Spectral gap of a quantum graph with twelve vertices and 20 wires

The wires are AB, AF, CE, DF, DG, EJ, FJ, GH, GK, HJ, JL of length 1; AD, BC, BI, BL, CD, EI, FI, HK, KL of length 2. The Hamiltonian is −d²/dx², with ψ continuous and outgoing slopes that add up to zero at each vertex, so λ₁ = 0. Bound the gap λ₂. Does an extra wire raise it or lower it?

Bounds are rounded outwards (lower ones down, upper ones up). Percentages and ratios come from the printed bounds.

No single cut disconnects the graph, so rearrangement compares it with a ring of the same length 29: λ₂ ≥ 4π²/841 ≥ 0.0469.

From above, take ψ linear on each wire, with A = −4, B = −6, C = −5, D = 1, E = −4, F = −2, G = 9, H = 9, I = −9, J = 2, K = 12, L = 4.

wire | ℓ | ∫ψ′² | ∫ψ | ∫ψ²
AB | 1 | 4 | −5 | 76/3
AD | 2 | 25/2 | −3 | 26/3
AF | 1 | 4 | −3 | 28/3
BC | 2 | 1/2 | −11 | 182/3
BI | 2 | 9/2 | −15 | 114
BL | 2 | 50 | −2 | 56/3
CD | 2 | 18 | −4 | 14
CE | 1 | 1 | −9/2 | 61/3
DF | 1 | 9 | −1/2 | 1
DG | 1 | 64 | 5 | 91/3
EI | 2 | 25/2 | −13 | 266/3
EJ | 1 | 36 | −1 | 4
FI | 2 | 49/2 | −11 | 206/3
FJ | 1 | 16 | 0 | 4/3
GH | 1 | 0 | 9 | 81
GK | 1 | 9 | 21/2 | 111
HJ | 1 | 49 | 11/2 | 103/3
HK | 2 | 9/2 | 21 | 222
JL | 1 | 4 | 3 | 28/3
KL | 2 | 32 | 16 | 416/3
all | 29 | 355 | −3 | 3184/3

With its mean removed, λ₂ ≤ 355/(3184/3 − (−3)²/29) = 30885/92309 ≤ 0.3346.

On all such functions, ∫ψ′² − 0.33∫ψ² has the diagonal (2.06, 1.73, 1.45, 2.34, 2.06, 2.95, 2.67, 2.06, 0.84, 3.56, 1.45, 1.45) and the off-diagonals −1.055 for ℓ = 1 and −0.61 for ℓ = 2. Of its pivots 2.06, 1.19, 1.14, 1.56, 0.753, −1.18, 4.44, 1.81, 2.65, 3.23, 0.195, 0.185, one is negative, so these functions' gap exceeds 0.33. The rest of a general ψ vanishes at the vertices, adds its energy without a cross term, and costs at least π²/4. By Cauchy–Schwarz, 1/λ₂ ≤ 1/0.33 + 4/π², so λ₂ ≥ 0.2910. Dividing the wires into equal elements, the same two arguments give:

length | nodes | lower | upper | width/upper | time
1 | 21 | 0.3060 | 0.3158 | 3.1% | 1 ms
1/2 | 50 | 0.3073 | 0.3098 | 0.81% | 3 ms
1/4 | 108 | 0.30771 | 0.30832 | 0.20% | 7 ms
1/8 | 224 | 0.30779 | 0.30795 | 0.052% | 30 ms

On a wire of length ℓ, a solution of energy k² is fixed by its end values, which allows an exact count. The number of levels below k² is Σ⌊kℓ/π⌋ plus the number of negative Gaussian pivots of the vertex matrix with diagonal Σ cot kℓ and off-diagonals −1/sin kℓ.

Here every kℓ is below π, so only the pivots count.

k | pivots, A to L | count
0.55481 | 3.72, 2.14, 2.02, 2.75, 1.30, −2.60, 7.62, 3.25, 4.68, 5.79, 0.330, 0.00073 | 1
0.55482 | 3.72, 2.14, 2.02, 2.75, 1.30, −2.60, 7.62, 3.25, 4.67, 5.79, 0.329, −0.00048 | 2

The count alone gives 0.307814 ≤ λ₂ ≤ 0.307826, and its lower bound is 6.6 times the first one.

An extra wire adds both a connection and some length. The same count is repeated for four of the 66 pairs of vertices, starting where the trial ψ differs most.

added | ℓ | trial ψ at its vertices | new λ₂ ≥ | new λ₂ ≤ | change of midpoint
IK | 1 | −9, 12 | 0.46309 | 0.46310 | +50%
IK | 3 | −9, 12 | 0.36281 | 0.36282 | +18%
IK | 8 | −9, 12 | 0.14864 | 0.14865 | −52%
FG | 1 | −2, 9 | 0.35527 | 0.35528 | +15%
FG | 3 | −2, 9 | 0.31452 | 0.31453 | +2.2%
FG | 8 | −2, 9 | 0.15371 | 0.15372 | −50%
AJ | 1 | −4, 2 | 0.32080 | 0.32081 | +4.2%
AJ | 3 | −4, 2 | 0.31302 | 0.31303 | +1.7%
AJ | 8 | −4, 2 | 0.16011 | 0.16012 | −48%
HK | 1 | 9, 12 | 0.28423 | 0.28424 | −7.7%
HK | 3 | 9, 12 | 0.23215 | 0.23216 | −25%
HK | 8 | 9, 12 | 0.11695 | 0.11696 | −62%

Among these, the largest rise is 50%, for IK of length 1, and the largest fall is 62%, for HK of length 8.